The magnetization curve of the spin-(3/2, 1) Heisenberg chain with single-ion anisotropy

Each cell n ∈ ℤ has spins aₙ and bₙ of lengths 3/2 and 1 (ħ = 1), and

H = H₀ − h Sᶻ_total, with H₀ = Σₙ [aₙ·bₙ + bₙ·aₙ₊₁ + 2 [(aᶻₙ)² + (bᶻₙ)²]].

Bound M, the ground state's Sᶻ per cell, for h ≥ 0.

Bounds on energies, M and h are rounded outwards (lower ones down, upper ones up). Widths come from the printed bounds.

Let e(h) be the ground-state energy per cell. At h = 4.5, the translates of

K = 0.5 a₁·b₁ + 0.5 a₂·b₂ + b₁·a₂ + 0.4 (aᶻ₁)² + 1.6 (aᶻ₂)² + 1.8 (bᶻ₁)² + 0.2 (bᶻ₂)² − aᶻ₁ − 3.5 aᶻ₂ − 3.6 bᶻ₁ − 0.9 bᶻ₂

add up to H. The lowest sectors of K begin at −4.200 for total Sᶻ = 1 (25 states), −4.65505 for 2 (18), −4.641 for 3 (10) and −4.031 for 4 (4). So e(4.5) ≥ −4.656.

Below, L ≤ e comes in the same way from clusters of up to seven spins, with optimized weights. These are separate certificates, which are not printed, and L(4.5) = −4.558 improves on the bound from K. A matrix-product state with ⟨H₀⟩ ≤ ε and magnetization m (both rounded safely) gives e ≤ U = ε − hm, rounded up. Reversing all spins shows that M ≥ 0 for h > 0. A ground state at h is a trial state at h′, so (h′ − h)M ≤ U(h) − L(h′), and the best h′ on each side gives the last column. A cluster certificate proves M = 2.5 for h > 8.001.

h | ε | m | U | L | proved M
0 | −1.7796 | 0 | −1.7796 | −1.842 | within ±0.20
0.75 | −1.701 | 0.2095 | −1.8581 | −1.926 | 0.02 to 0.41
1.5 | −1.4596 | 0.4233 | −2.0945 | −2.164 | 0.22 to 0.59
2.25 | −1.1591 | 0.5832 | −2.4713 | −2.531 | 0.40 to 0.78
3 | −0.599 | 0.7968 | −2.9894 | −3.053 | 0.61 to 1.00
3.75 | 0.1159 | 1.0086 | −3.6663 | −3.732 | 0.81 to 1.19
4.5 | 1.0071 | 1.2245 | −4.5031 | −4.558 | 1.02 to 1.40
5.25 | 2.2773 | 1.483 | −5.5084 | −5.551 | 1.26 to 1.59
6 | 2.8962 | 1.5897 | −6.642 | −6.695 | 1.45 to 1.77
6.75 | 4.3951 | 1.8251 | −7.9243 | −7.965 | 1.63 to 1.99
7.5 | 6.271 | 2.0876 | −9.386 | −9.41 | 1.89 to 2.32
8.25 | 9.5 | 2.5 | −11.125 | −11.125 | 2.5

The trial magnetization rises at every step of this grid until it saturates.

At h = 3.75, the rows 3 and 4.5 give (−3.053 + 3.6663)/0.75 ≤ M ≤ (−3.6663 + 4.558)/0.75. That interval depends on the cluster (a run of sites in the order a₁, b₁, a₂, …) as follows. The row a₁…b₂ beats the −4.656 of K on the same cluster, because K has simple weights in place of the optimal ones.

best of up to three clusters of each length, by the sum of both L | L(3) | L(4.5) | M(3.75) | width, as a part of saturation | time
a₁b₁a₂ | −3.383 | −4.881 | 0.37 to 1.62 | 50% | 0.04 s
a₁…b₂ | −3.155 | −4.648 | 0.68 to 1.31 | 25% | 0.2 s
a₁…a₃ | −3.094 | −4.6 | 0.76 to 1.25 | 20% | 0.3 s
a₁…b₃ | −3.079 | −4.583 | 0.78 to 1.23 | 18% | 2 s
first table (up to 7 spins) | −3.053 | −4.558 | 0.81 to 1.19 | 15% | 4 s

The rounded table can't prove an exactly flat plateau, but it limits how wide one can be. A state of magnetization M has ⟨H₀⟩ ≥ L + hM for every row of the first table. To be a ground state it must lie at or below every trial energy, which is possible only between the fields listed here for chosen values of M.

M | ⟨H₀⟩ ≥ | lowest h | highest h
1/2 | −1.406 | (−1.406 + 1.701)/(0.5 − 0.2095) ≥ 1.01 | (−0.599 + 1.406)/(0.7968 − 0.5) ≤ 2.72
3/2 | 2.324 | (2.324 − 1.0071)/(1.5 − 1.2245) ≥ 4.78 | (4.3951 − 2.324)/(1.8251 − 1.5) ≤ 6.38